Three to six bosons with a Gaussian well and Coulomb repulsion in two dimensions: energy bounds

N bosons move in the two-dimensional continuum at zero total momentum, with H = Σpᵢ²/2m + Σv(rᵢⱼ) and
v(r) = −20 exp(−r²) + 3/r.
Units are ħ = m = 1. Bound the ground-state energy E for N = 3 to 6, and decide which clusters are stable.

Bounds and ranges are rounded outwards (lower ends down, upper ends up), with pair levels and h's gap to the continuum rounded down, and ⟨h⟩ and its terms up. Percentages come from the printed numbers, and those after ≤ are rounded up.

Pair bounds. E is at least the number of pairs times the lowest level of h = −a∇² + v. Dropping each pair's overall motion gives a = 1/(N − 1); the Hall–Post identity Σ(pᵢ − pⱼ)² = NΣpᵢ² − (Σpᵢ)² drops nothing and gives a = 2/N. From above, exp(−Σrᵢⱼ²/2Ns) gives each pair ⟨h⟩ = a/2s − 20/(1 + 2s) + 3 √(π/2)/√s. Percentages are gaps to the best upper bound, relative to its size.

N = 3. With a = 0.5, E ≥ 3 × (−5.730) = −17.190 (13%); with a ≈ 0.6667, E ≥ 3 × (−5.239) = −15.717 (3.7%, 0.02 s). At s = 0.29, E ≤ 3 × (1.150 − 5.676) = −13.578; a function of Σrᵢⱼ² reaches −14.202.

N = 4. With a ≈ 0.3333, E ≥ 6 × (−6.35) = −38.10 (18%); with a = 0.5, E ≥ 6 × (−5.73) = −34.38 (6.6%, 0.02 s). At s = 0.269, E ≤ 6 × (0.9294 − 5.7544) = −28.9500; a function of Σrᵢⱼ² reaches −29.8184.

N = 5. With a = 0.25, E ≥ 10 × (−6.74) = −67.40 (21%); with a = 0.4, E ≥ 10 × (−6.08) = −60.80 (9.1%, 0.02 s). At s = 0.257, E ≤ 10 × (0.7783 − 5.7932) = −50.1490; a function of Σrᵢⱼ² reaches −51.3298.

N = 6. With a = 0.2, E ≥ 15 × (−7.02) = −105.30 (23%); with a ≈ 0.3333, E ≥ 15 × (−6.35) = −95.25 (11%, 0.01 s). At s = 0.249, E ≤ 15 × (0.6694 − 5.8161) = −77.2005; a function of Σrᵢⱼ² reaches −78.7397.

Upper bounds from sums of K Gaussians exp(−Σcᵢⱼrᵢⱼ²), symmetrized as needed:
system | K | E ≤ | gap to the best lower bound | time
N = 3 | 1 | −13.58 | 14% | 0.02 s
N = 3 | 4 | −15.06 | 4.3% | 0.2 s
N = 3 | 12 | −15.16 | 3.7% | 0.5 s
N = 3 | 32 | −15.16 | 3.7% | 2.1 s
N = 4 | 1 | −28.95 | 17% | 0.02 s
N = 4 | 4 | −31.96 | 7.5% | 0.6 s
N = 4 | 10 | −32.24 | 6.6% | 2.0 s
N = 4 | 24 | −32.24 | 6.6% | 9.1 s
N = 5 | 1 | −50.15 | 19% | 0.03 s
N = 5 | 2 | −54.73 | 11% | 0.4 s
N = 5 | 6 | −55.62 | 9.3% | 6.5 s
N = 5 | 14 | −55.73 | 9.1% | 26 s
N = 6 | 1 | −77.20 | 21% | 0.1 s
N = 6 | 2 | −83.84 | 13% | 4.3 s
N = 6 | 4 | −85.21 | 12% | 31 s
N = 6 | 7 | −85.45 | 11% | 97 s
Temple's inequality is not used, as it needs ⟨H²⟩, which for this potential and these states diverges.

Uncertified moments, in h's lowest level / in the last trial state:
N | ⟨T⟩ | rms r | R: probability of r < R
3 | 5.347 / 4.963 | 0.7079 / 0.7207 | 0.31: 0.102 / 0.116; 0.62: 0.501 / 0.495; 1.2: 0.960 / 0.951
4 | 9.768 / 8.488 | 0.6714 / 0.6945 | 0.31: 0.102 / 0.127; 0.59: 0.490 / 0.481; 1.1: 0.956 / 0.934
5 | 15.14 / 12.41 | 0.6475 / 0.6785 | 0.31: 0.101 / 0.136; 0.58: 0.499 / 0.485; 1: 0.940 / 0.901
6 | 21.38 / 16.27 | 0.6302 / 0.6688 | 0.31: 0.100 / 0.145; 0.57: 0.501 / 0.485; 0.99: 0.950 / 0.902
Dividing ⟨h⟩'s excess by h's even-parity gap bounds the chance that a pair is outside that level: (−5.0533 + 5.239)/5.238 ≤ 3.6% for N = 3, (−5.373 + 5.73)/5.16 ≤ 7.0% for N = 4, (−5.573 + 6.08)/4.55 ≤ 12% for N = 5 and (−5.696 + 6.35)/4.06 ≤ 17% for N = 6.

Results. Two particles have energy in [−4.4695, −4.4694]. For N = 3, −15.717 ≤ E ≤ −15.16: it is 10.69 to 11.25 below its lowest break-up threshold. For N = 4, −34.38 ≤ E ≤ −32.24: it is 16.5 to 19.3 below its lowest break-up threshold. For N = 5, −60.80 ≤ E ≤ −55.73: it is 21.3 to 28.6 below its lowest break-up threshold. For N = 6, −95.25 ≤ E ≤ −85.45: it is 24 to 40 below its lowest break-up threshold.